An angle-dependent inverse-square term in two dimensions

(a) In polar coordinates in two dimensions, let K = −∇² + 4r² + V(θ)/r² with V = (1/10) cos 2θ + (1/5) cos 3θ (ħ²/2m = 1). Decide whether K is bounded below among states odd in θ, and if so enclose its lowest energy E₀ there.
(b) As in (a), with V = (1/5) cos 2θ + (1/5) cos 3θ.
(c) As in (a), with V = 1 + 2 cos 2θ + (1/5) cos 3θ.

Bounds are rounded outwards (lower ones down, upper ones up). Gaps and percentages come from the rounded numbers as printed.

(a) Let Λ be the lowest level among states odd in θ of the angular operator H = −d²/dθ² + V. The radial problem has Λ/r², so by Hardy's inequality K is bounded below in this sector if Λ > 0, and not if Λ < 0. Writing ψ = f(θ) sin θ turns H into −Δ + V on f, where Δf = f″ + 2f′ cot θ, with weight sin²θ, and V gains the constant 1. With c = cos θ ∈ [−1, 1] and the constant 1 included, V = 4c³/5 + c²/5 − 3c/5 + 9/10.

For real W(θ), integrating ‖f′ + Wf‖² by parts gives H = A†A + U, with A = d/dθ + W and U = V + div W − W², where div W = W′ + 2W cot θ. As A†A ≥ 0, Λ ≥ inf U, and a number lies under U if the difference can be written with no negative term. With W = (bc² + a) sin θ, U = b²c⁶ + (2ab − b²)c⁴ + (5b + 4/5)c³ + (a² − 2ab + 1/5)c² + (3a − 2b − 3/5)c + 9/10 − a², and inf U is largest near a = 0.0638 and b = −0.199. For W = (1/10 − c²/6) sin θ,
  div W = 19c/30 − 5c³/6 and W² = −c⁶/36 + 11c⁴/180 − 13c²/300 + 1/100
  U = c⁶/36 − 11c⁴/180 − c³/30 + 73c²/300 + c/30 + 89/100
  U − 111/125 = (5/36)(c + 3/25)² + (1/36)c²(c² − 3/4)² + c²(1 − c)(7c/360 + 19/360) + 173c²/4800 ≥ 0
so Λ ≥ 111/125 = 0.888.

Take f = 1 + c/10, so that f′ = −(1/10) sin θ. Averaging over the normalized measure, ⟨cⁿ⁺²⟩/⟨cⁿ⟩ = (n + 1)/(n + 4) and odd moments vanish, so ⟨c²⟩ = 1/4 and ⟨c⁴⟩ = 1/8. Then
  norm = ⟨c²/100 + c/5 + 1⟩ = 1/400 + 1 = 401/400
  kinetic = ⟨−c²/100 + 1/100⟩ = −1/400 + 1/100 = 3/400
  potential = ⟨c⁵/125 + 81c⁴/500 + 417c³/500 + 89c²/1000 − 21c/50 + 9/10⟩ = 81/4000 + 89/4000 + 9/10 = 377/400
and Λ ≤ (3/400 + 377/400)/(401/400) = 380/401 < 0.948.

So K is bounded below in this sector. Its Friedrichs extension has E₀ = 4(1 + √Λ), which increases with Λ: E₀ ≥ 4(1 + √(111/125)) = 4 + 4√555/25 > 7.769 and E₀ ≤ 4(1 + √(380/401)) = 4 + 8√38095/401 < 7.894.

So 7.769 ≤ E₀ ≤ 7.894, a gap of 1.6% of E₀ itself. Numerically (uncertified) E₀ ≈ 7.8899. On the same scale the lower bound misses it by 1.5%, and the upper by 0.052%.

(b) With c = cos θ ∈ [−1, 1] and the constant 1 included, V = 4c³/5 + 2c²/5 − 3c/5 + 4/5.

With W = ac² sin θ, U = a²c⁶ − a²c⁴ + (5a + 4/5)c³ + 2c²/5 − (2a + 3/5)c + 4/5, and inf U is largest near a = −0.209. For W = −(c²/5) sin θ,
  div W = 2c/5 − c³ and W² = c⁴/25 − c⁶/25
  U = c⁶/25 − c⁴/25 − c³/5 + 2c²/5 − c/5 + 4/5
  U − 3/4 = (1/5)(c − 1/2)² + c²(1 − c)[(1 − c)[(1/25)(c + 1)² + 1/25] + 3/25] ≥ 0
so Λ ≥ 3/4 = 0.75.

Take f = 1 + c/10, so that f′ = −(1/10) sin θ. Averaging over the normalized measure, ⟨cⁿ⁺²⟩/⟨cⁿ⟩ = (n + 1)/(n + 4) and odd moments vanish, so ⟨c²⟩ = 1/4 and ⟨c⁴⟩ = 1/8. Then
  norm = ⟨c²/100 + c/5 + 1⟩ = 1/400 + 1 = 401/400
  kinetic = ⟨−c²/100 + 1/100⟩ = −1/400 + 1/100 = 3/400
  potential = ⟨c⁵/125 + 41c⁴/250 + 437c³/500 + 36c²/125 − 11c/25 + 4/5⟩ = 41/2000 + 9/125 + 4/5 = 357/400
and Λ ≤ (3/400 + 357/400)/(401/400) = 360/401 < 0.90.

So K is bounded below in this sector. Its Friedrichs extension has E₀ = 4(1 + √Λ), which increases with Λ: E₀ ≥ 4(1 + √(3/4)) = 4 + 2√3 > 7.46 and E₀ ≤ 4(1 + √(360/401)) = 4 + 24√4010/401 < 7.79.

So 7.46 ≤ E₀ ≤ 7.79, a gap of 4.2% of E₀ itself. Numerically (uncertified) E₀ ≈ 7.784. On the same scale the lower bound misses it by 4.2%, and the upper by 0.077%.

(c) With c = cos θ ∈ [−1, 1] and the constant 1 included, V = 4c³/5 + 4c² − 3c/5.

With W = (bc + a) sin θ, U = b²c⁴ + (2ab + 4/5)c³ + (a² − b² + 4b + 4)c² + (−2ab + 3a − 3/5)c − a² − b, and inf U is largest near a = 0.100 and b = −0.859. For W = (13/120 − 5c/6) sin θ,
  div W = −10c²/3 + 13c/40 + 5/6 and W² = −25c⁴/36 + 13c³/72 + 3277c²/4800 − 13c/72 + 169/14400
  U = 25c⁴/36 + 223c³/360 − 77c²/4800 − 17c/180 + 11831/14400
  U − 4/5 = (25/36)(c² + 223c/500 − 3/20)² + 2437c²/45000 + (43/7200 − 11c/7200) ≥ 0
so Λ ≥ 4/5 = 0.8.

Take f = 1 − 2c²/5, so that f′ = (4c/5) sin θ. Averaging over the normalized measure, ⟨cⁿ⁺²⟩/⟨cⁿ⟩ = (n + 1)/(n + 4) and odd moments vanish, so ⟨c²⟩ = 1/4, ⟨c⁴⟩ = 1/8 and ⟨c⁶⟩ = 5/64. Then
  norm = ⟨4c⁴/25 − 4c²/5 + 1⟩ = 1/50 − 1/5 + 1 = 41/50
  kinetic = ⟨−16c⁴/25 + 16c²/25⟩ = −2/25 + 4/25 = 2/25
  potential = ⟨16c⁷/125 + 16c⁶/25 − 92c⁵/125 − 16c⁴/5 + 32c³/25 + 4c² − 3c/5⟩ = 1/20 − 2/5 + 1 = 13/20
and Λ ≤ (2/25 + 13/20)/(41/50) = 73/82 < 0.8903.

So K is bounded below in this sector. Its Friedrichs extension has E₀ = 4(1 + √Λ), which increases with Λ: E₀ ≥ 4(1 + √(4/5)) = 4 + 8√5/5 > 7.5777 and E₀ ≤ 4(1 + √(73/82)) = 4 + 2√5986/41 < 7.7742.

So 7.5777 ≤ E₀ ≤ 7.7742, a gap of 2.5% of E₀ itself. Numerically (uncertified) E₀ ≈ 7.76595. On the same scale the lower bound misses it by 2.4%, and the upper by 0.11%.